A waveguide of width 5 with two bulges

x | 0 | 6 | 10 | 11 | 15 | 18 | 24 | 26 | 28 | 29 | 32 | 35 | 38
ceiling | 5 | 4 | 2 | 3 | 2 | 6 | 3 | 1 | 2 | 1 | 4 | 6 | 2
floor | 0 | −1 | −1 | −2 | −4 | −3 | −3 | −3 | −3 | −3 | −3 | −3 | −3

Two hard walls run straight between these heights, and level beyond them. Bound the eigenvalues λₙ of −∇² below the continuum.

Bounds are rounded outwards (lower ones down, upper ones up), and all levels with the potential V are rounded down. Gaps and percentages come from the printed numbers.

The continuum's edge is π²/25 = 0.3947842. A cross-section of width w costs at least V = π²/w², so the lowest level of −f″ + Vf is a lower bound. Trial states f(x) times the local transverse ground state instead see W = V + (π²(a² + ab + b²)/3 + (a − b)²/4)/w², where a and b are the floor's and ceiling's slopes. So every level of −f″ + Wf is an upper bound (Born–Huang).

x | w | a, b | Ww²
0 to 6 | 5 | −1/6, −1/6 | 37π²/36 = 10.14
6 to 10 | 5 to 3 | 0, −1/2 | 13π²/12 + 1/16 = 10.75
10 to 11 | 3 to 5 | −1, 1 | 4π²/3 + 1 = 14.16
11 to 15 | 5 to 6 | −1/2, −1/4 | 55π²/48 + 1/64 = 11.32
15 to 18 | 6 to 9 | 1/3, 4/3 | 16π²/9 + 1/4 = 17.80
18 to 24 | 9 to 6 | 0, −1/2 | 13π²/12 + 1/16 = 10.75
24 to 26 | 6 to 4 | 0, −1 | 4π²/3 + 1/4 = 13.41
26 to 28 | 4 to 5 | 0, 1/2 | 13π²/12 + 1/16 = 10.75
28 to 29 | 5 to 4 | 0, −1 | 4π²/3 + 1/4 = 13.41
29 to 32 | 4 to 7 | 0, 1 | 4π²/3 + 1/4 = 13.41
32 to 35 | 7 to 9 | 0, 2/3 | 31π²/27 + 1/9 = 11.44
35 to 38 | 9 to 5 | 0, −4/3 | 43π²/27 + 4/9 = 16.16

At the energy edge − κ², the solution that decays on the left starts with f′/f = κ. By Sturm, a level lies lower exactly if f has a node or ends with f′/f < −κ. In unit steps, integrate with each step's least V at κ = 0.44, and with its largest W at κ = 0.32. The integration carries unrounded values.

to x | w there | least V | f′/f | largest W | f′/f
1 | 5 | 0.395 | 0.440 | 0.406 | 0.328
2 | 5 | 0.395 | 0.440 | 0.406 | 0.332
3 | 5 | 0.395 | 0.440 | 0.406 | 0.334
4 | 5 | 0.395 | 0.440 | 0.406 | 0.336
5 | 5 | 0.395 | 0.440 | 0.406 | 0.336
6 | 5 | 0.395 | 0.440 | 0.406 | 0.336
7 | 9/2 | 0.395 | 0.440 | 0.531 | 0.425
8 | 4 | 0.487 | 0.500 | 0.672 | 0.554
9 | 7/2 | 0.617 | 0.601 | 0.878 | 0.714
10 | 3 | 0.806 | 0.737 | 1.195 | 0.911
11 | 5 | 0.395 | 0.543 | 1.573 | 1.107
12 | 21/4 | 0.358 | 0.456 | 0.453 | 0.614
13 | 11/2 | 0.326 | 0.401 | 0.411 | 0.458
14 | 23/4 | 0.299 | 0.357 | 0.374 | 0.372
15 | 6 | 0.274 | 0.317 | 0.343 | 0.308
16 | 7 | 0.201 | 0.241 | 0.494 | 0.386
17 | 8 | 0.154 | 0.155 | 0.363 | 0.331
18 | 9 | 0.122 | 0.064 | 0.278 | 0.237
19 | 17/2 | 0.122 | −0.017 | 0.149 | 0.069
20 | 8 | 0.137 | −0.084 | 0.168 | −0.056
21 | 15/2 | 0.154 | −0.144 | 0.191 | −0.171
22 | 7 | 0.175 | −0.199 | 0.219 | −0.298
23 | 13/2 | 0.201 | −0.248 | 0.255 | −0.482
24 | 6 | 0.234 | −0.287 | 0.299 | −0.917
25 | 5 | 0.274 | −0.299 | 0.536 | −4.6
26 | 4 | 0.395 | −0.163 | 0.838 | node
27 | 9/2 | 0.487 | 0.115 | 0.672 | –
28 | 5 | 0.395 | 0.268 | 0.531 | –
29 | 4 | 0.395 | 0.360 | 0.838 | –
30 | 5 | 0.395 | 0.405 | 0.838 | –
31 | 6 | 0.274 | 0.341 | 0.536 | –
32 | 7 | 0.201 | 0.255 | 0.372 | –
33 | 23/3 | 0.168 | 0.176 | 0.234 | –
34 | 25/3 | 0.142 | 0.098 | 0.195 | –
35 | 9 | 0.122 | 0.015 | 0.165 | –
36 | 23/3 | 0.122 | −0.066 | 0.275 | –
37 | 19/3 | 0.168 | −0.106 | 0.403 | –
38 | 5 | 0.246 | −0.069 | 0.647 | –

The first ends above −0.44 with no node, so no level is below 0.2011. The second has a node, so λ₁ ≤ 0.2924. These and finer steps give these levels, where with V only the first is a bound:

step | levels with V | with W
1 | 0.2031, 0.2271, 0.3479 | 0.2863, 0.3498
1/4 | 0.2137, 0.2433, 0.3686 | 0.2698, 0.3204
1/32 | 0.2170, 0.2487, 0.3748 | 0.2655, 0.3129

Cutting off a lead 1.5 widths down with a Robin wall of coefficient κ leaves a tail that costs at least its threshold minus κ². So λₙ is at least the smaller of that and the cut region's n-th level, which finite elements bound by Lehmann–Goerisch. The same functions, with tails that decay at the rate κ, give upper bounds. Binding is the edge minus the upper bound.

n | κ | lower | upper | binding/edge | gap/binding
1 | 0.3853 | 0.246253 | 0.246256 | 37.6% | 0.0020%
2 | 0.3294 | 0.286215 | 0.286217 | 27.5% | 0.0018%

Neumann cuts at x = 0 and 38 leave level 3 at or above 0.4135, so exactly two levels lie below the edge. Of the binding energies of the first two, in steps of 1/32, V gives 120% and 135%, and W gives 87% and 75%. The stepped V also has one spurious level.